The order of the low levels of Be₄¹⁴⁺ (line, R = 0.8 bohr)

Two electrons move in the continuum around fixed nuclei: Be(1), Be(2), Be(3) and Be(4) lie on a line in that order, with spacing R, where R = 0.8. In atomic units Ĥ = h₁ + h₂ + 1/r₁₂, with h = −∇²/2 − 4/r_Be(1) − 4/r_Be(2) − 4/r_Be(3) − 4/r_Be(4). Energies omit the nuclear repulsion, 3·16/0.8 + 2·16/1.6 + 16/2.4 ≈ 86.667. The point group is D∞h, of whose rotations about the z axis only multiples of 45° are used to sort the states. Levels are numbered 1¹Σg⁺, 2¹Σg⁺, … in each sector. How much of their order can be proved?

Bounds are rounded outwards (lower ones down, upper ones up). Gaps come from the printed numbers.

The states of h below −6.5 are counted by the eigenvalues above 1 of its Birman–Schwinger kernel. Expanding that in 2024 Sturmians, with a bound on the rest, shows that eigenvalue number 24 is at most 0.981, so there are only 23: 5×σg + 4×σu + 3×πu + 2×πg + δg + δu. Gaussian orbitals |i⟩ approximate those, and 2×σg + πg + σu more allow for correlation. Bounds on their residuals prove h ≥ Σ eᵢ|i⟩⟨i| − 6.5(1 − P), where P projects on all 28. These are the main ones used below, with their radius about the centre of charge, their mean inverse distance from each kind of centre (which shows where they sit) and their e:

orbital | √⟨r²⟩ | ⟨1/r_Be(1)⟩ | ⟨1/r_Be(2)⟩ | e
1σg | 0.570 | 0.98 | 2.64 | −21.463
1σu | 0.784 | 1.29 | 2.32 | −19.523
2σg | 1.16 | 2.17 | 1.15 | −16.864
2σu | 1.11 | 2.02 | 1.59 | −15.874
1πu | 0.86 | 0.81 | 1.36 | −12.328
1πg | 1.1 | 0.93 | 1.10 | −10.442

Without repulsion a configuration has its bare energy, the sum of its e. A state with an electron outside P is only known to lie above −21.463 − 6.5 = −27.963, a ceiling on every bound from these orbitals. Bazley's projection restores part of the repulsion: by Cauchy–Schwarz, 1/r₁₂ is at least the operator that is (Q r₁₂ Q)⁻¹ on a set Q of configurations and 0 elsewhere, so that replacement lowers every level. Here Q holds all 784 products, and the true Ĥ in the same space gives upper bounds (24 s). Each gap is relative to the level's distance below the one-electron ion at −21.459.

level | leading configuration (uncertified) | its bare energy | lower | upper | gap
1¹Σg⁺ | (1σg)² 96% | −21.463 − 21.463 = −42.926 | −41.291 | −41.169 | 0.62%
1³Σu⁺ | 1σg 1σu 99% | −21.463 − 19.523 = −40.986 | −39.985 | −39.961 | 0.13%
1¹Σu⁺ | 1σg 1σu 94% | −21.463 − 19.523 = −40.986 | −39.099 | −38.907 | 1.1%
2¹Σg⁺ | (1σu)² 80% | −19.523 − 19.523 = −39.046 | −37.672 | −37.532 | 0.87%
1³Σg⁺ | 1σg 2σg 99% | −21.463 − 16.864 = −38.327 | −37.431 | −37.406 | 0.16%
3¹Σg⁺ | 1σg 2σg 83% | −21.463 − 16.864 = −38.327 | −37.166 | −37.071 | 0.61%
2³Σu⁺ | 1σg 2σu 95% | −21.463 − 15.874 = −37.337 | −36.364 | −36.326 | 0.26%
2¹Σu⁺ | 1σg 2σu 74% | −21.463 − 15.874 = −37.337 | −36.162 | −36.037 | 0.86%
3³Σu⁺ | 1σu 2σg 94% | −19.523 − 16.864 = −36.387 | −35.478 | −35.440 | 0.27%
3¹Σu⁺ | 1σu 2σg 76% | −19.523 − 16.864 = −36.387 | −34.940 | −34.726 | 1.6%
2³Σg⁺ | 1σu 2σu 99% | −19.523 − 15.874 = −35.397 | −34.453 | −34.409 | 0.34%
4¹Σg⁺ | 1σu 2σu 83% | −19.523 − 15.874 = −35.397 | −34.068 | −33.902 | 1.3%
1³Πu | 1σg 1πu 99% | −21.463 − 12.328 = −33.791 | −32.700 | −32.642 | 0.52%
1¹Πu | 1σg 1πu 98% | −21.463 − 12.328 = −33.791 | −32.557 | −32.426 | 1.2%
5¹Σg⁺ | (2σg)² 75% | −16.864 − 16.864 = −33.728 | −32.541 | −32.372 | 1.5%
4³Σu⁺ | 2σg 2σu 99% | −16.864 − 15.874 = −32.738 | −32.134 | −32.113 | 0.20%
1¹Πg | 1σg 1πg 62% | −21.463 − 10.442 = −31.905 | −31.099 | −31.076 | 0.24%
1³Πg | 1σg 1πg 69% | −21.463 − 10.442 = −31.905 | −31.055 | −31.023 | 0.33%

The same calculation puts every other level at −30.933 or above, so exactly 8·1 + 2·2 + 6·3 + 2·6 = 42 states lie lower, counting each level's spin and spatial degeneracy. The proved order is 1¹Σg⁺ < 1³Σu⁺ < 1¹Σu⁺ < 2¹Σg⁺ < 1³Σg⁺ < 3¹Σg⁺ < 2³Σu⁺ < 2¹Σu⁺ < 3³Σu⁺ < 3¹Σu⁺ < 2³Σg⁺ < 4¹Σg⁺ < 1³Πu < {1¹Πu, 5¹Σg⁺} < 4³Σu⁺ < 1¹Πg < 1³Πg, with overlapping enclosures in braces.

Separate Temple–Lehmann bounds with correlated Gaussians narrow 1¹Σg⁺ to [−41.177604, −41.177393], 1³Σu⁺ to [−39.962896, −39.962703] and 1¹Σu⁺ to [−38.921842, −38.921448].

Where one configuration makes up at least half of both a triplet and a singlet of the same symmetry, the best of these enclosures test Hund's rule. The means are those of the pure configuration in each spin:

configuration | levels | ⟨r₁₂⟩ | ⟨1/r₁₂⟩ | singlet − triplet | lower level
1σg 1σu | 1³Σu⁺, 1¹Σu⁺ | 1.11, 0.617 | 1.04, 2.30 | [1.040861, 1.041448] | triplet
1σg 2σg | 1³Σg⁺, 3¹Σg⁺ | 1.22, 1.16 | 0.947, 1.24 | [0.240, 0.360] | triplet
1σg 2σu | 2³Σu⁺, 2¹Σu⁺ | 1.15, 1.11 | 1.04, 1.47 | [0.164, 0.327] | triplet
1σu 2σg | 3³Σu⁺, 3¹Σu⁺ | 1.44, 1.04 | 0.916, 1.49 | [0.500, 0.752] | triplet
1σu 2σu | 2³Σg⁺, 4¹Σg⁺ | 1.27, 1.12 | 0.964, 1.64 | [0.341, 0.551] | triplet
1σg 1πu | 1³Πu, 1¹Πu | 1.00, 0.900 | 1.18, 1.44 | [0.085, 0.274] | triplet
1σg 1πg | 1³Πg, 1¹Πg | 1.18, 1.16 | 1.01, 1.11 | [−0.076, −0.021] | singlet